Heisenberg chain of five spins with a staggered mode

With Pauli matrices X, Y, Z, and no cut-off on the quanta, whose energy is the unit,
H = h + a†a + gV(a + a†), g = 0.5,
h = 0.25(Z₁ + Z₂ + Z₃ + Z₄ + Z₅) + X₁X₂ + Y₁Y₂ + Z₁Z₂ + X₂X₃ + Y₂Y₃ + Z₂Z₃ + X₃X₄ + Y₃Y₄ + Z₃Z₄ + X₄X₅ + Y₄Y₅ + Z₄Z₅,
V = Z₁ − Z₂ + Z₃ − Z₄ + Z₅.
Enclose the lowest energy E.

Bounds are rounded outwards (lower ones down, upper ones up). Gaps come from the printed numbers.

h has the lowest level −7.962. With |A|² = A†A, dropping |a + gV|² leaves h − 0.25V² ≥ −12.261, where
V² = 5 − 2(Z₁Z₂ − Z₁Z₃ + Z₁Z₄ − Z₁Z₅ + Z₂Z₃ − Z₂Z₄ + Z₂Z₅ + Z₃Z₄ − Z₃Z₅ + Z₄Z₅).
The bound ignores the commutators
C = [h, V] = 4i(X₁Y₂ − Y₁X₂ − X₂Y₃ + Y₂X₃ + X₃Y₄ − Y₃X₄ − X₄Y₅ + Y₄X₅),
D = [V, C] = −16(X₁X₂ + Y₁Y₂ + X₂X₃ + Y₂Y₃ + X₃X₄ + Y₃Y₄ + X₄X₅ + Y₄Y₅),
C†C = 128 − 32(Z₁Z₂ − X₁X₃ − Y₁Y₃ + Z₂Z₃ − X₂X₄ − Y₂Y₄ + Z₃Z₄ − X₃X₅ − Y₃Y₅ + Z₄Z₅) + 32(X₁Y₂X₃Y₄ − X₁Y₂Y₃X₄ − Y₁X₂X₃Y₄ + Y₁X₂Y₃X₄ − X₁Y₂X₄Y₅ + X₁Y₂Y₄X₅ + Y₁X₂X₄Y₅ − Y₁X₂Y₄X₅ + X₂Y₃X₄Y₅ − X₂Y₃Y₄X₅ − Y₂X₃X₄Y₅ + Y₂X₃Y₄X₅).

Eigenstates have ⟨[H, Va]⟩ = ⟨(C − V)a − gV²⟩ = 0. Adding cg times this and its adjoint turns the square into |a + g(1 − c)V − gcC|², and leaves h − g²[(1 + c²)V² − c(1 − c)D + c²C†C]. Its lowest level, a lower bound on E for any c, is at least −12.030 at c = 0.02, −11.943 at 0.03, −11.829 at 0.05, −11.920 at 0.1 and −12.639 at 0.15 (near the best of eleven values tried, 10 ms in all). For c = 0.05 the operator is
h − 0.250625V² + 0.011875D − 0.000625C†C = −1.333125 + 0.25(Z₁ + Z₂ + Z₃ + Z₄ + Z₅) + 0.81(X₁X₂ + Y₁Y₂ + X₂X₃ + Y₂Y₃ + X₃X₄ + Y₃Y₄ + X₄X₅ + Y₄Y₅) + 1.52125(Z₁Z₂ + Z₂Z₃ + Z₃Z₄ + Z₄Z₅) − 0.02(X₁X₃ + Y₁Y₃ + X₂X₄ + Y₂Y₄ + X₃X₅ + Y₃Y₅) − 0.50125(Z₁Z₃ − Z₁Z₄ + Z₁Z₅ + Z₂Z₄ − Z₂Z₅ + Z₃Z₅) − 0.02(X₁Y₂X₃Y₄ − X₁Y₂Y₃X₄ − Y₁X₂X₃Y₄ + Y₁X₂Y₃X₄ − X₁Y₂X₄Y₅ + X₁Y₂Y₄X₅ + Y₁X₂X₄Y₅ − Y₁X₂Y₄X₅ + X₂Y₃X₄Y₅ − X₂Y₃Y₄X₅ − Y₂X₃X₄Y₅ + Y₂X₃Y₄X₅).

The adiabatic bound works with the coordinate q = (a + a†)/2 instead. The zero-point energy of an oscillator of frequency κ gives a†a ≥ (1 − κ²)q² − (1 − κ)/2, and what is left can be minimized at each q. The lowest level of h + qV is concave in q, so it lies above its chords, and its slope is at most 5 in size. At q = −3.2, −2.8, …, 3.2 it is at least −20.733, −18.836, −16.964, −15.124, −13.33, −11.607, −9.993, −8.564, −7.962, −9.064, −10.493, −12.107, −13.83, −15.624, −17.464, −19.336, −21.233. With κ = 0.05 the worst piece is −6.424 − 4.6q + 0.9975q² − 0.475, at q ≈ 2.306, so E ≥ −12.203. A finer and wider grid gives −12.199 at κ = 0.05, and a coherent state at q = 2.3 gives E ≤ −11.709.

Ritz gives −8.990 with 1 quantum, −9.748 with 2, −10.725 with 4, −11.541 with 8 and −11.73704 with 16. From below, E ≥ x if every 32×32 pivot Fₙ = h + n − x − (n + 1)g²VFₙ₊₁⁻¹V is positive, where a completed square shows Fₙ ≥ n/2 for large n. With that and Ritz at 44 quanta, E is in [−11.7375528, −11.7375527] (0.1 s). Relative to the shift from h's level (≈ 3.78) the gaps are 14% (square), 2.4% (commutator) and 12% (adiabatic).

uncertified means | h | V² | D | C†C
lowest level at c = 0 | −7.10 | 20.66 | 53.81 | 219.68
at c = 0.05 | −6.69 | 22.02 | 44.73 | 233.50
Ritz state, with ⟨a†a⟩ ≈ 5.3 | −6.39 | 22.69 | 38.64 | 253.54

As g varies, with the lower bounds on the left:
g | square | commutator (c) | adiabatic (κ) | E | coherent state
0.125 | −8.167 | −8.091 (0.15) | −8.292 (0.65) | [−8.065, −8.064] | −8.044
0.25 | −8.838 | −8.560 (0.1) | −8.842 (0.3) | [−8.483, −8.482] | −8.423
0.375 | −10.137 | −9.683 (0.1) | −10.023 (0.1) | [−9.598, −9.597] | −9.546
0.5 | −12.261 | −11.829 (0.05) | −12.199 (0.05) | [−11.738, −11.737] | −11.709
0.75 | −19.288 | −18.982 (0.03) | −19.438 (0) | [−18.946, −18.945] | −18.932
1 | −29.845 | −29.642 (0.02) | −30.122 (0) | [−29.625, −29.624] | −29.620